A spin-5 Bose gas with collision energies 1, 6, 4, 4, 0, 1: bounds for all particle numbers

N bosons of spin f = 5 share one spatial mode, so each has 11 states. With n_F the number of pairs of total spin F = 0, 2, 4, 6, 8, 10,
H = n₀ + 6 n₂ + 4 n₄ + 4 n₆ + n₁₀.
Bound the ground-state energy E_N for every N, and the energy per pair e = lim 2E_N/N².

Bounds are rounded outwards (lower ones down, upper ones up). Gaps and percentages come from the printed numbers.

The energy per pair is linear in the fractions x_F of pairs with each F, and any condensate bounds it from above. In one Zeeman state the x_F are squared Clebsch–Gordan coefficients, and the energies are about 1 for |5⟩, 0.5263 for |4⟩, 1.736 for |3⟩, 2.069 for |2⟩, 2.557 for |1⟩ and 2.208 for |0⟩. The lowest has x = (0, 0, 0, 0, 9/19, 10/19) and the energy 10/19. Among all superpositions of two Zeeman states, the following have the two lowest interior minima. The state √p |5⟩ + √(1 − p) |2⟩ has at most p² + 2.0693 (1 − p)² + (8/19) p(1 − p), which is at most 0.765 at p = 0.702. The state √p |5⟩ + √(1 − p) |3⟩ has p² + (2803/1615) (1 − p)² + (18/19) p(1 − p), which is at most 0.846 at p = 0.706. A search over all 11 amplitudes finds nothing below the best of these, so e ≤ 0.527, with x ≈ (0, 0, 0, 0, 0.474, 0.526).

For k = 1, …, 10, the rank-k multipole's square, N + 2 Σ R_k(F) n_F with the 6j symbol R_k(F) = 11{5 5 F; 5 5 k}, isn't negative. So G_k = Σ R_k(F) x_F ≥ −1/(N − 1), which tends to 0. Minimizing over the x_F under such conditions bounds e from below. Start from e ≥ 0 at x₈ = 1, and each time impose the violated one that gains most.
1. G₃ = (−2730 x₀ − 1232 x₂ + 805 x₄ + 1036 x₆ − 924 x₈ + 900 x₁₀)/2730 is −22/65 there. Imposing G₃ ≥ 0 gives e ≥ 0.506, at x₈ = 75/152 and x₁₀ = 77/152. In its place, G₂ (which was −0.45) would give 0.308.
All 10 now hold. As Σ x_F = 1,
x₀ + 6 x₂ + 4 x₄ + 4 x₆ + x₁₀ = 77/152 + (455/304) G₃ + (605/304) x₀ + (2813/456) x₂ + (293/96) x₄ + (667/228) x₆,
so for every N, (77/152) N(N − 1) − (455/304) N ≤ 2E_N ≤ (10/19) N(N − 1).

Unrounded, the best condensate has, for k ≤ 8, G₁ ≈ 0.53, G₂ ≈ 0.092, G₃ ≈ 0.013, G₄ ≈ 0.15, G₅ ≈ 0.23, G₆ ≈ 0.17, G₇ ≈ 0.080, G₈ ≈ 0.023. With its energy rounded up to 0.527, the excess of 0.021 over 0.506 comes from the certificate's terms (multiplier times value in the unrounded state), led by (455/304)·0.0132 for G₃ (94%). The other 6% is rounding.

Any q of the bosons have at least the q-particle ground energy, so that energy per pair also bounds e. It can be taken for the plain H, or after subtracting the best multiples of the G_k.
q | levels | e ≥, plain | e ≥, with G_k | gap | time
2 | 6 | 0.000 | 0.506 | 1.3% | <1 ms
3 | 18 | 0.263 | 0.506 | 1.3% | 40 ms
4 | 55 | 0.350 | 0.506 | 1.3% | 60 ms
6 | 338 | 0.421 | 0.506 | 1.3% | 0.1 s
Gaps are shares of 70/33 − 0.527, the gain over the mean pair energy. So 0.506 ≤ e ≤ 0.527. With the energy capped at that upper bound, the linear program proves that the optimal condensate has x₀ ≤ 0.006 and a spin per boson, √(30 G₁), of 3.91 to 4.01.

At finite N, the bounds on E_N are:
N | ≥ (same certificate) | ≥ (linear program at this N) | ≤ (diagonalization) | ≤ (condensate)
5 | 1.3 | 1.8 | 4.0 | 5.3
6 | 3.1 | 3.5 | 6.4 | 7.9
8 | 8.1 | 8.2 | 12.7 | 14.8
9 | 11.5 | 11.5 | 16.6 | 19.0
12 | 24.4 | 24.4 | 31.6 | 34.8